Completing the square for a Coulomb potential with a 1/r³ core on the half-line

(a) A particle on the half-line x > 0, with ψ(0) = 0, has H = −d²/dx² + V with V = 4/x³ − 36/x (ħ²/2m = 1). E₀ is its lowest energy. Bound E₀ from below by factorizing H, and from above by a trial state.
(b) As in (a), with V = 4/x³ − 60/x.

Bounds are rounded outwards (lower ones down, upper ones up). Gaps, and the percentages by which bounds miss, come from the rounded numbers as printed.

(a) Writing ψ = xf(x) makes f a radial function in 3 dimensions, with ∇²f = f″ + 2f′/x and weight x².

For real W(x), integrating ‖f′ + Wf‖² by parts gives H = A†A + U, with A = d/dx + W and U = V + div W − W², where div W = W′ + 2W/x (it is enough to treat f that vanish near x = 0). As A†A ≥ 0, E₀ ≥ inf U, and a number lies under U if the difference can be written with no negative term.

With W = a, U = −a² + (2a − 36)/x + 4/x³, and inf U is largest near a = 1.65. For W = 2,
  div W = 4/x and W² = 4
  U = −4 − 32/x + 4/x³
  x³(U + 356/9) = 320x³/9 − 32x² + 4 = (x − 3/5)²(320x/9 + 32/3) + 4/25 ≥ 0
so E₀ ≥ −356/9 > −39.56.

With W = b + a/x, U = −b² + (−2ab + 2b − 36)/x + (a − a²)/x² + 4/x³, and inf U is largest near a = −3.08 and b = 5.62. For W = 11/2 − 3/x,
  div W = 11/x − 3/x² and W² = 121/4 − 33/x + 9/x²
  U = −121/4 + 8/x − 12/x² + 4/x³
  x³(U + 159/5) = 31x³/20 + 8x² − 12x + 4 = (x − 2/3)²(31x/20 + 119/120) + (363/40)(x − 62/99)² ≥ 0
so E₀ ≥ −159/5 = −31.8.

Upper bound. The mean energy of any trial state is at least E₀. Take f = φ = x⁴ e^(−13x/2), so that f′/φ = 4/x − 13/2. Averaging over the normalized φ², ⟨xⁿ⁺¹⟩/⟨xⁿ⟩ = (n + 11)/13, so ⟨1/x³⟩ = 2197/720, ⟨1/x²⟩ = 169/90 and ⟨1/x⟩ = 13/10. Then
  kinetic = ⟨169/4 − 52/x + 16/x²⟩ = 169/4 − 338/5 + 1352/45 = 169/36
  potential = ⟨−36/x + 4/x³⟩ = −234/5 + 2197/180 = −6227/180
and E₀ ≤ 169/36 − 6227/180 = −299/10 = −29.9.

So −31.80 ≤ E₀ ≤ −29.90, a gap of 16% of the zero-point energy (11.6). Numerically (uncertified) E₀ ≈ −29.937. On the same scale the lower bounds −39.56 and −31.80 miss it by 83% and 16%, and the upper by 0.32%. In the numerical state, and for the last W, ⟨A†A⟩ makes up 16% of E₀ + 159/5 and ⟨U + 159/5⟩ the other 84%.

(b) With W = a, U = −a² + (2a − 60)/x + 4/x³, and inf U is largest near a = 2.16. For W = 2,
  div W = 4/x and W² = 4
  U = −4 − 56/x + 4/x³
  x³(U + 2348/27) = 2240x³/27 − 56x² + 4 = (x − 9/20)²(2240x/27 + 56/3) + 11/50 ≥ 0
so E₀ ≥ −2348/27 > −86.97.

With W = b + a/x, U = −b² + (−2ab + 2b − 60)/x + (a − a²)/x² + 4/x³, and inf U is largest near a = −3.58 and b = 8.38. For W = 25/3 − 11/(3x),
  div W = 50/(3x) − 11/(3x²) and W² = 625/9 − 550/(9x) + 121/(9x²)
  U = −625/9 + 160/(9x) − 154/(9x²) + 4/x³
  x³(U + 212/3) = 11x³/9 + 160x²/9 − 154x/9 + 4 = (11/9)x(x − 1/2)² + 19(x − 11/24)² + 5/576 ≥ 0
so E₀ ≥ −212/3 > −70.67.

Upper bound. Take f = φ = x⁵ e^(−21x/2), so that f′/φ = 5/x − 21/2. Averaging over the normalized φ², ⟨xⁿ⁺¹⟩/⟨xⁿ⟩ = (n + 13)/21, so ⟨1/x³⟩ = 3087/440, ⟨1/x²⟩ = 147/44 and ⟨1/x⟩ = 7/4. Then
  kinetic = ⟨441/4 − 105/x + 25/x²⟩ = 441/4 − 735/4 + 3675/44 = 441/44
  potential = ⟨−60/x + 4/x³⟩ = −105 + 3087/110 = −8463/110
and E₀ ≤ 441/44 − 8463/110 = −14721/220 < −66.91.

So −70.67 ≤ E₀ ≤ −66.91, a gap of 17% of the zero-point energy (22.5). Numerically (uncertified) E₀ ≈ −66.987. On the same scale the lower bounds −86.97 and −70.67 miss it by 89% and 16%, and the upper by 0.34%. In the numerical state, and for the last W, ⟨A†A⟩ makes up 10% of E₀ + 212/3 and ⟨U + 212/3⟩ the other 90%.